Extinction rate of an epidemic with temporary immunity

Each site of an infinite chain is empty (0) or holds a particle (infected, I, or recovered and immune, R). Strings of adjacent sites change as follows:
I → R at rate 1
R → 0 at rate 2
I0 → II and 0I → II at rate 0.75 each
I → 0 at rate 0.75
Bound the gap α above the empty state: the supremum of the rates at which the mean particle number decays exponentially from every finite start.

Bounds are rounded outwards (lower ones down, upper ones up). Percentages come from the printed bounds.

Let [w] count the occurrences of a pattern w, with * for any site, and let a prime denote the expected rate of change. Empty sites can be eliminated, as in [I0] = [I] − [II] − [IR]. Then
[I]′ = −0.25[I] − 1.5[II] − 0.75[IR] − 0.75[RI]
[R]′ = [I] − 2[R]
[II]′ = 1.5[I] − 5[II] − 0.75[IR] − 0.75[RI] + 1.5[I*I] − 1.5[III] − 1.5[IRI]
[IR]′ = [II] − 3.75[IR] + 0.75[I*R] − 0.75[IIR] − 0.75[IRR]
[RI]′ = [II] − 3.75[RI] + 0.75[R*I] − 0.75[RII] − 0.75[RRI]

Lower bounds. These equations need not close. It is enough to find a combination F, at least a multiple of the particle number, with F′ ≤ −γF in every finite configuration; then α ≥ γ.
- F = 100[I] + [R] has F′ = −24[I] − 2[R] − 150[II] − 75[IR] − 75[RI]. On the configurations I, R, II, IR, RI, RR, −F′/F is 0.24, 2.00, 0.99, 1.00, 1.00, 2.00. In general −F′ − 0.24F = 1.76[R] + 150[II] + 75[IR] + 75[RI] ≥ 0, so α ≥ 0.24.
- F = 50[I] + [R] − 22[II] − 7[IR] − 8[RI] = 28[I] + [R] + 8[0I] + 14[I0] + 7[IR] has F′ = −44.5[I] − 2[R] + 20[II] + 5.25[IR] + 9[RI] − 33[I*I] − 5.25[I*R] + 33[III] + 5.25[IIR] + 33[IRI] + 5.25[IRR] − 6[R*I] + 6[RII] + 6[RRI]. On the configurations I, R, II, IR, RI, RR, −F′/F is 0.89, 2.00, 0.88, 0.94, 0.87, 2.00. In general −F′ − 0.87F = 0.09[R] + [0I] + 0.14[II] + 0.84[IR] + 1.04[R0] + 1.04[RR] + 33[I0I] + 5.25[I0R] + 6[R0I] ≥ 0, so α ≥ 0.87.

Upper bounds. Ending the process once its particles span more than 2 sites only speeds the decay. The shapes I, R, II, IR, RI, RR then have the generator G = [[−3.25,1,1.5,0,0,0], [0,−2,0,0,0,0], [1.5,0,−5,1,1,0], [2,0.75,0,−4.5,0,1], [2,0.75,0,0,−4.5,1], [0,4,0,0,0,−4]]. The vector f = (16, 0, 15, 12, 12, 0) has −Gf = (29.5, 0, 27, 22, 22, 0) ≤ 1.85f, so α ≤ 1.85. Widths 1, 2, 3, 5, 7 with f optimized give 2.01, 1.84, 1.32, 1.019, 0.956 (the last in 2 s).

An F with F′ ≥ −γF likewise gives α ≤ γ. Linear programs over the patterns up to each length, verified in integers, give:
length | α ≥ | α ≤ | seconds
1 | 0.248 | 1.75 | 0.2
2 | 0.907 | 1.23 | 0.2
3 | 0.932 | 1.06 | 0.2
4 | 0.935 | 0.991 | 0.7
5 | 0.935 | 0.962 | 7

So 0.935 ≤ α ≤ 0.956, a width of 2.2% of the upper bound. Counts of single sites reach 26% of the upper bound.